The best shape of cluster for the spinless t–V model on a branched chain with four sites per cell at n = 1/2

Spinless fermions move on an infinite one-dimensional lattice with sites A, B, C and D in each cell. Each cell's bonds, with the far end's cell offset in brackets, are of three types:
  α: A–B, A–D
  β: A–C
  γ: C–C(1)
Coordination numbers are 3 for A and C, and 1 for B and D.

  H = Σ_bonds [−t T_ij + V q_i q_j],

with T_ij = c†_i c_j + h.c. and q_i = n_i − ½. Here t = 1 and V = −1. There are n = 1/2 fermions per site, or 2 per cell, and e is the ground-state energy per site.

Which of these clusters of six sites gives the highest lower bound on e? Sites are named by position, so B1 is site B of cell 1.
  (a) A0 B0 C0 C1 C2 C3
  (b) C0 A1 B1 C1 C2 C3
  (c) A0 B0 C0 C1 A2 C2
  (d) A0 B0 C0 D0 C1 C2
  (e) A0 B0 C0 A1 C1 C2
  (f) A0 C0 A1 B1 C1 C2
  (g) C0 A1 B1 C1 D1 C2
  (h) A0 B0 C0 A1 B1 C1
  (i) A0 B0 C0 D0 A1 C1

Bounds are rounded outwards (lower ones down, upper ones up). Gaps come from the printed numbers.

Averaging a ground state over the lattice's symmetries keeps its energy and gives equivalent terms equal means. The equivalent sites are B ~ D. So if a cluster operator h has the same total coefficient, for each type of term, as one cell of H, then 4e = ⟨h⟩, which is at least the lowest level λ of h over all sectors of particle number. Particle–hole symmetry makes a chemical potential unnecessary. A cluster's means refer to the lowest state of h, or to a mixture if there are several. A cell has two α bonds, one β bond and one γ bond, so with the sites numbered as listed, equal weights are:
cluster | bonds | shape | weight of a bond (α, β, γ) | of a site (A, B, C)
(a) | α 12, β 13, γ 34 45 56 | path | 2, 1, 1/3 | 1, 2, 1/4
(b) | α 23, β 24, γ 14 45 56 | tree | 2, 1, 1/3 | 1, 2, 1/4
(c) | α 12, β 13 56, γ 34 46 | path | 2, 1/2, 1/2 | 1/2, 2, 1/3
(d) | α 12 14, β 13, γ 35 56 | tree | 1, 1, 1/2 | 1, 1, 1/3
(e) | α 12, β 13 45, γ 35 56 | tree | 2, 1/2, 1/2 | 1/2, 2, 1/3
(f) | α 34, β 12 35, γ 25 56 | tree | 2, 1/2, 1/2 | 1/2, 2, 1/3
(g) | α 23 25, β 24, γ 14 46 | tree | 1, 1, 1/2 | 1, 1, 1/3
(h) | α 12 45, β 13 46, γ 36 | path | 1, 1/2, 1 | 1/2, 1, 1/2
(i) | α 12 14, β 13 56, γ 36 | tree | 1, 1/2, 1 | 1/2, 1, 1/2

Upper bounds come from trial states. Uncorrelated sites, filled at random, have energy 0. A Hartree–Fock state in a doubled cell (densities that differ by up to 0.46 on equivalent sites) gives e ≤ −0.4853. Matrix-product states of bond dimension 16 and 40 give e ≤ −0.4912 and −0.4913. A gap is the distance from a lower bound to −0.4913, relative to the energy 0.4913 gained over the uncorrelated sites.

N lists the particle numbers in one optimal mixture, with uncertified probabilities.
cluster | equal weights | optimized weights | gap | N | seconds
(a) | −0.6004 | −0.5947 | 21% | 2 (0.05), 3 (0.90), 4 (0.05) | <0.1
(b) | −0.5952 | −0.5864 | 19% | 2 (0.06), 3 (0.88), 4 (0.06) | <0.1
(c) | −0.6244 | −0.5948 | 21% | 2 (0.164), 3 (0.671), 4 (0.165) | <0.1
(d) | −0.5244 | −0.5223 | 6.3% | 2 (0.50), 4 (0.50) | <0.1
(e) | −0.5917 | −0.5833 | 19% | 2 (0.47), 3 (0.06), 4 (0.47) | <0.1
(f) | −0.6216 | −0.5864 | 19% | 2 (0.18), 3 (0.64), 4 (0.18) | <0.1
(g) | −0.5104 | −0.5104 | 3.9% | 2 (0.50), 4 (0.50) | <0.1
(h) | −0.6145 | −0.6145 | 25% | 3 | <0.1
(i) | −0.5462 | −0.5381 | 9.5% | 2 (0.50), 4 (0.50) | <0.1

Cluster (g) is best either way. Reweighting helps (f) most, by 0.0352.

The weights of (d) round to
  h = −2(T_12 + T_14)/2 − T_13 − 0.61 T_35 − 0.39 T_56 − 2(q_1 q_2 + q_1 q_4)/2 − q_1 q_3 − 0.57 q_3 q_5 − 0.43 q_5 q_6.
With 0, 1, 2, … fermions the lowest levels are about −1.00, −1.81, −2.089, −2.067, −2.089, −1.81, −1.00. The proved minimum gives e ≥ −2.0889/4 ≥ −0.5223.

For (g) the weights round to
  h = −2(T_23 + T_25)/2 − T_24 − (T_14 + T_46)/2 − 2(q_2 q_3 + q_2 q_5)/2 − q_2 q_4 − (q_1 q_4 + q_4 q_6)/2.
The levels are about −1.00, −1.80, −2.041, −2.036, −2.041, −1.80, −1.00. The proved minimum gives e ≥ −2.0413/4 ≥ −0.5104.

The gap 0.0191 of (g) splits among the terms of H by the difference of their uncertified means:
term | coefficient per site | mean in the bound | in the best trial state | part of the gap
T_ij on α bonds | −0.5 | 0.61491 | 0.62101 | −0.00305
T_ij on β bonds | −0.25 | 0.45077 | 0.41727 | 0.00838
T_ij on γ bonds | −0.25 | 0.61114 | 0.53345 | 0.01942
q_i q_j on α bonds | −0.5 | −0.07513 | −0.07667 | 0.00077
q_i q_j on β bonds | −0.25 | −0.02399 | −0.02174 | −0.00056
q_i q_j on γ bonds | −0.25 | −0.07630 | −0.05229 | −0.00600
These approximate parts add up to 0.01896.

Two shapes can share H, each adding its own λ. Pairing (g) with (a), (b), (c), (d), (e), (f), (h) or (i) gains nothing at this precision.

Result: −0.5104 ≤ e ≤ −0.4913, a gap of 3.9%. The lower bound comes from cluster (g), as worked above. The best mean-field energy found, −0.4853, is too high by 0.0060 to 0.0251.

With V set to zero, the optimized bounds become (a) −0.7283, (b) −0.7215, (c) −0.7283, (d) −0.5972, (e) −0.7174, (f) −0.7215, (g) −0.5864, (h) −0.7813 and (i) −0.6404, so the lead is unchanged.